Gap of the spin-1 XXZ ferromagnet with kinks

An infinite spin-1 chain has H = Σhᵢ, with h = 1 − SᶻSᶻ′ − (4/5)(SˣSˣ′ + SʸSʸ′) + (3/5)(Sᶻ − Sᶻ′), where the prime marks the right site. Bound Δ, the infimum of the positive spectrum above the two polarized states and the kinks from down on the left to up on the right.

All bounds are rounded outwards (lower ones down, upper ones up). The percentage width comes from the printed bounds, as does the percentage after “more than”, which is rounded up.

Count Sᶻ + 1 particles on each site. A diagonal similarity turns −H into a Markov generator. A particle hops from a site with a to a neighbour with b at rate u(a)v(b) times 4/5 to the right and 1/5 to the left, where u(1…2) = 1, 2 and v(0…1) = 2, 1. By occupations, minus the generator has these nonzero blocks on one bond:
01 10 (and 1 more with this spectrum): [[2,−2], [−8,8]]/5, eigenvalues 0, 2
02 11 20: [[4,−4,0], [−4,5,−1], [0,−16,16]]/5, characteristic polynomial x(25x² − 125x + 132), eigenvalues 0, (25 − √97)/10, (25 + √97)/10
The largest eigenvalue of any block is at most 7/2. The slowest blocks on two bonds are
001 010 100 (and 1 more with this spectrum): [[2,−2,0], [−8,10,−2], [0,−8,8]]/5, eigenvalues 0, 6/5, 14/5
002 011 020 101 110 200 (and 1 more with this spectrum): [[4,−4,0,0,0,0], [−4,7,−1,−2,0,0], [0,−16,20,0,−4,0], [0,−8,0,10,−2,0], [0,0,−4,−8,13,−1], [0,0,0,0,−16,16]]/5, characteristic polynomial x(x − 2)(625x⁴ − 7500x³ + 31475x² − 53400x + 29232), eigenvalues 0, 1.04, 2, 2.65, 3.58, …
012 021 102 111 120 201 210: [[4,−2,−2,0,0,0,0], [−8,12,0,−4,0,0,0], [−8,0,12,−4,0,0,0], [0,−4,−4,10,−1,−1,0], [0,0,0,−16,18,0,−2], [0,0,0,−16,0,18,−2], [0,0,0,0,−8,−8,16]]/5, characteristic polynomial x(5x − 12)(5x − 18)(625x⁴ − 7500x³ + 31300x² − 52800x + 29248), eigenvalues 0, 1.10, 12/5, 2.45, 3.55, …

Upper bounds. A lone particle or hole has the band w(1 − (4/5)cos k), with w = 2, so Δ ≤ 2/5. A kink's sector has exactly one zero mode, so by min–max the second level of any truncation is at least Δ. The configurations …00122…, …001022…, …002122…, …0010022…, …0011122…, …0022122… give [[4,−2,−2,0,0,0], [−8,14,0,−2,−4,0], [−8,0,14,0,−4,−2], [0,−8,0,14,0,0], [0,−4,−4,0,14,0], [0,0,−8,0,0,14]]/5, whose lowest level is about 0.140 and whose second is at most 1.89. A droplet, a few particles in the empty chain or holes in the full one, has no zero mode, so its first level counts. It is taken up to translation, at k = 0. Keeping more and more configurations, and leaving out sectors that repeat a last bound:
sector of | configurations kept | Δ ≤ | seconds, including any abandoned larger truncations
…0022… | 5, 19, 147 | 1.52, 0.909, 0.510 | 0.7
…00122… | 6, 22, 164 | 1.89, 0.930, 0.508 | 0.7
…00200… | 3, 5, 9, 15, 31 | 1.19, 0.891, 0.801, 0.783, 0.779 | 0.04
…002100… | 8, 19, 53, 134, 526 | 1.56, 1.25, 1.14, 1.13, 1.13 | 1

Lower bounds. Let εₘ be the least nonzero level of m consecutive terms with open ends. Terms more than 1 apart commute, so their products are ≥ 0, and ‖h‖ ≤ 7/2. Squaring the block and adding its translates, as Knabe did, then gives Δ ≥ (mεₘ − 7/2)/(m − 1), which no length below makes positive. Gosset and Mozgunov's weights j(m + 1 − j) on the terms give (28/27)(ε₆ − 3/8) at m = 6. More flexibly, a semidefinite program makes Σᵢⱼhᵢhⱼ/(m − |i − j|) − γΣhᵢ/m + Y⊗1 − 1⊗Y ≥ 0 on the block, where Y acts on the excited states of m − 1 terms, within each class of strings that they connect. Over all translates Y cancels and only distant products are missing, so H² ≥ γH and Δ ≥ γ.
m | largest matrix | εₘ ≥ | particles in it | Gosset–Mozgunov | unknowns in Y | γ | seconds
2 | 7 | 1.043 | 2 | none | 5 | 0.3932 | 0.04
3 | 19 | 0.7797 | 4 | none | 57 | 0.3962 | 0.08
4 | 51 | 0.6512 | 4 | none | 513 | 0.3974 | 0.3
5 | 141 | 0.5726 | 6 | 0.0794 | 4355 | 0.3975 | 18
6 | 393 | 0.5266 | 6 | 0.157 | – | not run | 0.3

What mattered at m = 4. Each version of that inequality is limited by a worst block state (uncertified), whose products at distance 0, 1, … add up to about the best γ, in units of its energy. With Y = 0 it has 15, 35, 35, 15% of its energy on successive terms (averaged over degenerate states), whereas Y forces equal shares.
version | % of its energy in the leading parts of h, by particles n on the bond | products by distance | γ
Y = 0 | n = 1: 39, n = 3: 39, n = 2: 22 | 1.914, −1.653, 0.0001, ≈0 | 0.261
no products beyond distance 1 | n = 1: 45, n = 3: 45, n = 2: 10 | 1.963, −1.566 | 0.3972
full | n = 1: 45.4, n = 3: 45.4, n = 2: 9.2 | 1.964, −1.567, 0.0001, ≈0 | 0.3974

So 0.3975 ≤ Δ ≤ 2/5, a width of 0.63% of the upper bound. No kink or droplet has a positive level more than 0.63% below the lower of the lone particle's and hole's bands.